A particle in a polyiamond of 31 triangles

·· ·· ·· ·· ·· ·· ▲A ·· ▲B ··
·· ▲C ▼D ▲E ▼F ▲G ▼H ▲I ▼J ▲K
▲L ▼M ▲N ▼O ▲P ▼Q ▲R ▼S ▲T ··
▼U ▲V ▼W ▲X ▼Y ▲Z ▼a ▲b ▼c ··
·· ▼d ▲e ·· ·· ·· ·· ·· ·· ··

These equilateral triangles of side 1 are joined along their common edges. Bound the lowest eigenvalue λ₁ of the continuum −∇² with hard walls. How fast do the bounds converge?

Bounds are rounded outwards (lower ones down, upper ones up), and the tabulated levels μ are rounded down. Gaps and errors come from the printed numbers.

The area is 31√3/4, so Faber–Krahn gives λ₁ ≥ 1.353. Along the three lattice directions, chord lengths ℓ are at most (5, 4, 3) in E, F, G, H, I, N, O, P, Q, R, S, V, W, X, Y, Z and a; (5, 3, 3) in C, D, L, M and U; (5, 4, 2) in J. Each chord costs at least π²/ℓ², |∇ψ|² is 2/3 of the three squared derivatives' sum, and no triangle, listed or not, has a smaller Σ1/ℓ² than the first, so λ₁ ≥ (2π²/3)(1/25 + 1/16 + 1/9) ≥ 1.405.

Crouzeix–Raviart functions are linear on each triangle and match only at edge midpoints. Their lowest level μ obeys μu = 16u − 4s, where s sums u over the other edges of an edge's two triangles. By Collatz–Wielandt, the largest s/u for any positive u on the 37 inner edges bounds μ from below:

edge | u | s | s/u ≤
AH | 31 | 59 + 51 = 110 | 3.549
BJ | 15 | 38 + 15 = 53 | 3.534
CD | 17 | 25 + 35 = 60 | 3.530
CM | 25 | 17 + 24 + 48 = 89 | 3.560
DE | 35 | 17 + 42 + 64 = 123 | 3.515
EF | 42 | 35 + 64 + 50 = 149 | 3.548
EO | 64 | 35 + 42 + 69 + 82 = 228 | 3.563
FG | 50 | 42 + 59 + 78 = 179 | 3.580
GH | 59 | 31 + 50 + 78 + 51 = 210 | 3.560
GQ | 78 | 50 + 59 + 88 + 82 = 279 | 3.577
HI | 51 | 31 + 59 + 38 + 54 = 182 | 3.569
IJ | 38 | 15 + 51 + 54 + 15 = 135 | 3.553
IS | 54 | 51 + 38 + 66 + 38 = 193 | 3.575
JK | 15 | 15 + 38 = 53 | 3.534
LM | 24 | 25 + 12 + 48 = 85 | 3.542
LU | 12 | 24 + 18 = 42 | 3.500
MN | 48 | 25 + 24 + 69 + 53 = 171 | 3.563
NO | 69 | 64 + 48 + 53 + 82 = 247 | 3.580
NW | 53 | 48 + 69 + 35 + 37 = 189 | 3.567
OP | 82 | 64 + 69 + 88 + 72 = 293 | 3.574
PQ | 88 | 78 + 82 + 72 + 82 = 314 | 3.569
PY | 72 | 82 + 88 + 43 + 43 = 256 | 3.556
QR | 82 | 78 + 88 + 66 + 61 = 293 | 3.574
RS | 66 | 54 + 82 + 61 + 38 = 235 | 3.561
Ra | 61 | 82 + 66 + 38 + 32 = 218 | 3.574
ST | 38 | 54 + 66 + 15 = 135 | 3.553
Tc | 15 | 38 + 14 = 52 | 3.467
UV | 18 | 12 + 35 + 17 = 64 | 3.556
VW | 35 | 53 + 18 + 17 + 37 = 125 | 3.572
Vd | 17 | 18 + 35 + 5 = 58 | 3.412
WX | 37 | 53 + 35 + 43 = 131 | 3.541
XY | 43 | 72 + 37 + 43 = 152 | 3.535
YZ | 43 | 72 + 43 + 38 = 153 | 3.559
Za | 38 | 61 + 43 + 32 = 136 | 3.579
ab | 32 | 61 + 38 + 14 = 113 | 3.532
bc | 14 | 15 + 32 = 47 | 3.358
de | 5 | 17 | 3.400

So μ ≥ 16 − 4×179/50 = 42/25, from FG. Liu's bound 1/λ₁ ≤ 1/μ + (0.1893h)² allows for what such functions miss on triangles of side h. With h = 1 it gives λ₁ ≥ 1.584. From above, take a continuous piecewise linear ψ with these values on the lattice with h = 1/2, where dots lie on the wall:

                             ·       ·
                           ·   ·   ·   ·
         ·   ·   ·   ·   ·   3   ·   1   ·
       ·   5   7   9   9   9   6   3   1   ·
     ·   6  11  14  16  15  12   7   ·   ·   ·
   ·   5  11  15  18  18  16  12   6   ·
 ·   3   8  12  15  16  15  12   8   3   ·
   ·   4   6   8   9   9   8   6   3   ·
     ·   2   ·   ·   ·   ·   ·   ·   ·
       ·   0   ·
         ·   ·   ·

With Σψ² = 4386 and Σψψ′ = 11581 over neighbouring pairs, λ₁ ≤ 32(13158 − 11581)/(13158 + 11581) ≤ 2.040. On finer meshes, the same two methods give:

h | edges | μ | lower | upper | gap/upper | time
1/2 | 167 | 1.86378 | 1.8331 | 2.0299 | 9.7% | 10 ms
1/4 | 706 | 1.90430 | 1.89621 | 1.96127 | 3.3% | 30 ms
1/8 | 2900 | 1.91897 | 1.91691 | 1.93968 | 1.2% | 70 ms
1/16 | 11752 | 1.9245125 | 1.923994 | 1.932407 | 0.44% | 0.7 s (also bounding λ₂ to λ₅)

Given λ₂ ≥ 3.4 from the last mesh, Lehmann–Goerisch with 2349 quartic functions narrows this to 1.928144 ≤ λ₁ ≤ 1.928183.

Against λ₁ ≈ 1.928164, halving h divides the lower bound's error by 2.98, 2.84 and 2.70 in turn, and the upper bound's by 3.07, 2.87 and 2.71. The widest corners are 300°, where ψ grows as r^(3/5), so the factor should tend to 2^(6/5) = 2.30 rather than 4.